Barta bounds for the 3dδ level of NeF¹⁸⁺ at R = 1.5

An electron in ℝ³ has H = −½Δ − 10/r_A − 9/r_B in atomic units, with A and B fixed 1.5 apart. With ξ = (r_A+r_B)/1.5 and η = (r_B−r_A)/1.5, 3dδ is ρ²e^(2iφ)f(ξ)g(η), in cylindrical ρ and φ, where f has no node and g has no node. We enclose its energy E without any integral.

Bounds are rounded outwards (lower ones down, upper ones up). Gaps come from the printed bounds.

The atomic ψ = ρ²e^(2iφ)exp(−(10/3)r_A) has Hψ/ψ = −50/9 − 9/r_B, which has no floor. With both cusps, ρ²e^(2iφ)exp(−(10/3)r_A − 3r_B) has Hψ/ψ = −181/18 − 10cos θ, where AB subtends θ at the electron, so −361/18 ≤ E ≤ −1/18.

For E = −(8/9)p², 2r_Ar_B(H−E) acts on fg as the sum of
X = −(ξ²−1)∂² − 6ξ∂ + p²(ξ²−1) − 28.5ξ and Y = −(1−η²)∂² + 6η∂ + p²(1−η²) − 1.5η.
X's lowest eigenvalue α and Y's lowest β grow with p and cancel at 3dδ, so α + β ≥ 0 at some p proves E ≥ −(8/9)p². By Barta's inequality they lie within the ranges of Xf/f and Yg/g for positive trial functions.

From below, take p = 3.6, t = (ξ−1)/(ξ+1) in [0,1), and f = (ξ+1)^(0.96) e^(−3.6ξ)h(t). Then Xf/f has the term (7.2×3.96 − 28.5)ξ ≥ 0.012, and the rest is −9.792 − 2.8416t − [t(1−t)²h″ + (3 − 14.48t − 2.92t²)h′]/h. Put h = exp(∫v dt) with v = 0.18. That makes the rest
−10.332 − 0.2676t + 0.5904t² − 0.0324t³,
whose turning and end values are −10.3320 at t = 0, −10.3627 at 0.23 and −10.0416 at 1. Adding the ξ term's 0.012, α ≥ −10.351.
Put g = exp(∫v dη) with v = 0.4 + 2.18η − 0.48η². Then Yg/g = 12.96 − 1.5η − 12.96η² − (1−η²)(2.34 + 0.784η + 4.3684η² − 2.0928η³ + 0.2304η⁴) + 6η(0.4 + 2.18η − 0.48η²)
= 10.62 + 0.116η − 1.9084η² − 0.0032η³ + 4.138η⁴ − 2.0928η⁵ + 0.2304η⁶,
whose turning and end values are 15.0600 at η = −1, 10.3910 at −0.44, 10.6218 at 0.03, 10.3842 at 0.57 and 11.1000 at 1. So β ≥ 10.384, α + β ≥ 0.033, and E ≥ −(8/9)(3.6)² ≥ −11.520. Here and below, coefficients are shown rounded, but each step and value uses the exact ones.

From above, take p = 3.55, and f = (ξ+1)^(1.01) e^(−3.55ξ)h(t). Then Xf/f has the term (7.1×4.01 − 28.5)ξ ≤ −0.029, and the rest is −10.201 − 3.040t − [t(1−t)²h″ + (3 − 14.18t − 3.02t²)h′]/h. Put h = exp(∫v dt) with v = 0.18. That makes the rest
−10.741 − 0.520t + 0.608t² − 0.032t³,
whose turning and end values are −10.741 at t = 0, −10.855 at 0.44 and −10.685 at 1. Adding the ξ term's −0.029, α ≤ −10.71.
Put g = exp(∫v dη) with v = 0.66 + 1.75η − 0.41η². Then Yg/g = 12.603 − 1.5η − 12.603η² − (1−η²)(2.186 + 1.49η + 2.521η² − 1.435η³ + 0.168η⁴) + 6η(0.66 + 1.75η − 0.41η²)
= 10.417 + 0.97η − 2.438η² + 0.465η³ + 2.353η⁴ − 1.435η⁵ + 0.168η⁶,
whose turning and end values are 10.500 at η = −1, 9.210 at −0.70, 10.522 at 0.24, 10.403 at 0.74 and 10.500 at 1. So β ≤ 10.53, α + β ≤ −0.18, and E ≤ −(8/9)(3.55)² ≤ −11.20.

At p = 3.6, α's floor −10.351 becomes −12.63 without the coefficient 0.18. At p = 3.6, β's floor 10.384 becomes 8.70 without the coefficient 0.4, −1.98 without the coefficient 2.18 and 10.12 without the coefficient −0.48. Without (ξ+1)^(0.96), Xf/f would fall like −6.9ξ and give no bound.

Tuning p and the polynomials in the two exponents, of the listed degrees in t and η, gives these bounds on E. It starts from a fit to the finite-difference results below. The slack is how far the floors lie under α and β at the true p.
degrees | lower | upper | gap/(−E) | slack under α, β | time
0, 0 | −21.8 | −10.2 | 101% | 2, 12 | 4 ms
0, 1 | −20.1 | −10.6 | 83% | 2, 10 | 50 ms
1, 2 | −11.57 | −11.19 | 3.3% | 0.005, 0.3 | 0.1 s
1, 3 | −11.51 | −11.30 | 1.8% | 0.005, 0.2 | 0.1 s
2, 4 | −11.464 | −11.415 | 0.43% | 0.0006, 0.07 | 0.1 s
3, 6 | −11.4377 | −11.4311 | 0.058% | 2×10⁻⁶, 0.007 | 0.1 s
4, 8 | −11.43517 | −11.43430 | 0.0076% | <10⁻⁶, 0.001 | 0.2 s

Finite differences, uncertified, give E ≈ −11.4347 and α = −β ≈ −10.48. At degree 3, the best Yg/g touches its floor at −0.44 (weight 0.46) and 0.56 (weight 0.54), the weights being the Lagrange multipliers of the search for the highest floor. As a distribution these have ⟨η⟩ = 0.10 and ⟨η²⟩ = 0.26, against the true 0.17 and 0.23.